Spin conditions in density-matrix bounds: H₂BOH⁺ with B–H1 at 2.2 Å, (5e, 5o)

The model geometry is planar C2v, with these bond lengths in Å: B–O 1.25; B–H1, B–H2 1.27; O–H3 0.97. Angles: B–O–H3 180°, H1–B–O 131°. From there B–H1 is set to 2.2 Å, the pieces moving rigidly. H is the Coulomb Hamiltonian of 5 electrons in the 5 natural orbitals of a ²A′ CASSCF/cc-pVDZ solution, with 5 inner orbitals (5 a′) kept full. This finite model is defined by its integrals in double precision, and its lower bounds say nothing about the continuum.

Orbitals (Cs labels; main atomic weights):
1 (a″): π(B–O); O 2p 84%, B 2p 15%
2 (a′): mixed; O 2p 78%, B 2p 14%
3 (a′): H1 1s
4 (a′): σ*(B–O, B–H1); B 2p 47%, O 2p 11%, non-valence 24%
5 (a″): π*(B–O); B 2p 60%, O 2p 11%, non-valence 29%

The determinant Φ with occupations |22100⟩ and unpaired spins up lies at −100.9157 hartree. E is H's lowest doublet eigenvalue, in millihartree (mEh) from there, and −E will be called the correlation energy. How much does each way of imposing the spin tighten the lower bound, and can the bounds order the doublet and the quartet of this H?

Energy bounds are rounded outwards (lower ones down, upper ones up). The gaps and percentages that follow come from the printed numbers.

⟨H⟩ is linear in the one- and two-electron density matrices (the moments), so its minimum under conditions that every state obeys is a lower bound, here certified in interval arithmetic. The minimizing moments are called the optimum. With annihilators a, occupations n = a†a and their total N, ⟨B†B⟩ ≥ 0 for any linear combination B of monomials aa (D), a†a† (Q) or a†a (G). For aaa (T1) or a†aa (T2), the three-electron terms cancel in ⟨B†B + BB†⟩ ≥ 0. T2′ is ⟨B†B + CC†⟩ ≥ 0, where C is of type a†aa and B adds single annihilators to it.

Full CI (39 ²A′ functions) gives a state Ψ with the leading weights |22100⟩ 0.972, |11111⟩ 0.011, |20120⟩ 0.0075, |02102⟩ 0.0072, |20210⟩ 0.00058, |11201⟩ 0.00052 and occupations 1.972, 1.971, 1.001, 0.028, 0.027. Ψ proves E ≤ −57.627 and is numerically exact, so a lower bound's gap to that is its own slack. The lowest quartet (⁴A′, led by |12101⟩ 0.634, |21110⟩ 0.351) is at most 550.962 and the lowest sextet (⁶A′, led by |11111⟩ 1.00) is at most 1188.5.

With only ⟨X(N − 5)⟩ = 0, for X = 1 or a†a, every spin is admitted. ⟨X(S_z − 1/2)⟩ = 0 admits every S ≥ 1/2. ⟨S²⟩ = 3/4 can also be put on spin-averaged moments. One can also fix ⟨S²⟩ together with any S_z of the doublet. In the top component, S_z = 1/2, which is Ψ's and has 3 ↑ and 2 ↓ electrons, ⟨S₋S₊⟩ = 3/4 − 1/2×3/2 = 0, so ⟨XS₊⟩ = 0 as well.

Lower bounds on E, with gaps over the correlation energy:
imposed | moments | DQG | DQG+T1 | DQG+T1+T2′ | seconds | ⟨S²⟩ at DQG
no spin | 106 | −59.74 (3.7%) | −58.460 (1.4%) | −57.858 (0.40%) | 0.05/0.05/0.2 | 0.72
S², averaged | 106 | −59.621 (3.5%) | −58.435 (1.4%) | −57.858 (0.40%) | 0.04/0.05/0.2 | 0.75
S_z = 1/2 alone | 249 | −58.634 (1.7%) | −58.360 (1.3%) | −57.815 (0.33%) | 0.1/0.1/0.7 | 0.75
S², S_z = 1/2, S₊ | 249 | −58.624 (1.7%) | −58.359 (1.3%) | −57.812 (0.32%) | 0.09/0.1/0.7 | 0.75

The top component closes 50% of the averaged DQG gap.

Even in the top component, the DQG optimum violates T1, for example on orbitals 1 [π(B–O)], 2 [mixed], 4 [σ*(B–O, B–H1)] and 5 [π*(B–O)]. Take B₁ = a₄↑a₂↓a₁↓ and B₂ = a₅↓a₁↓a₁↑ (braces are anticommutators).
rounded mean of | Ψ | DQG
{B₁†, B₁} = n₁↓n₂↓n₄↑ + (1−n₁↓)(1−n₂↓)(1−n₄↑) = 1 − n₁↓ − n₂↓ − n₄↑ + n₁↓n₂↓ + n₁↓n₄↑ + n₂↓n₄↑ | 0.00414 | 0.00388
{B₂†, B₂} = n₁↑n₁↓n₅↓ + (1−n₁↑)(1−n₁↓)(1−n₅↓) | 0.00027 | −0.00002
{B₁†, B₂} = −[n₁↓ + (1−n₁↓)]a†₂↓a†₄↑a₅↓a₁↑ = −a†₂↓a†₄↑a₅↓a₁↑ | −0.00105 | −0.00084
The last column's −0.00002 for B₂ is already impossible, and the cross term makes it worse. For B = B₁ + 3B₂, ⟨B†B + BB†⟩ = 0.00388 − 9×0.00002 − 6×0.00084 = −0.00134, against 0.00027 in Ψ. Alone, this 2×2 block gives E ≥ −58.616, closing 0.8% of the gap.

With averaged moments, the DQG optimum violates T1, for example on orbitals 2 [mixed], 3 [H1 1s] and 4 [σ*(B–O, B–H1)]. For B = a₄↑a₃↑a₂↑, {B†, B} = n₂↑n₃↑n₄↑ + (1−n₂↑)(1−n₃↑)(1−n₄↑) = 1 − n₂↑ − n₃↑ − n₄↑ + n₂↑n₃↑ + n₂↑n₄↑ + n₃↑n₄↑ has the rounded mean 0.000 in the averaged Ψ, but −0.003 in that optimum.

With averaged moments, the DQG optimum violates T2, for example on orbitals 3 [H1 1s] and 4 [σ*(B–O, B–H1)]. For B = a†₄↓a₄↑a₃↑, {B†, B} = n₃↑n₄↑(1−n₄↓) + (1−n₃↑)(1−n₄↑)n₄↓ = n₄↓ + n₃↑n₄↑ − n₃↑n₄↓ − n₄↑n₄↓ has the mean 0.006 in the averaged Ψ, but −0.005 in that optimum.

The quartet is bounded with averaged moments and ⟨S²⟩ = 15/4. With the top component's bounds and the two trial energies, that encloses its height above the doublet.
conditions | quartet ≥ | at least | at most
DQG | 399.6 | 399.6 − (−57.627) = 457.227 | 550.962 − (−58.624) = 609.586
DQG+T1 | 408.6 | 408.6 − (−57.627) = 466.227 | 550.962 − (−58.359) = 609.321
DQG+T1+T2′ | 408.6 | 408.6 − (−57.627) = 466.227 | 550.962 − (−57.812) = 608.774
DQG proves that the doublet is the lower of the two in these orbitals, and the last rung pins the splitting to a width of 142.547, or 23% of the trial energies' difference.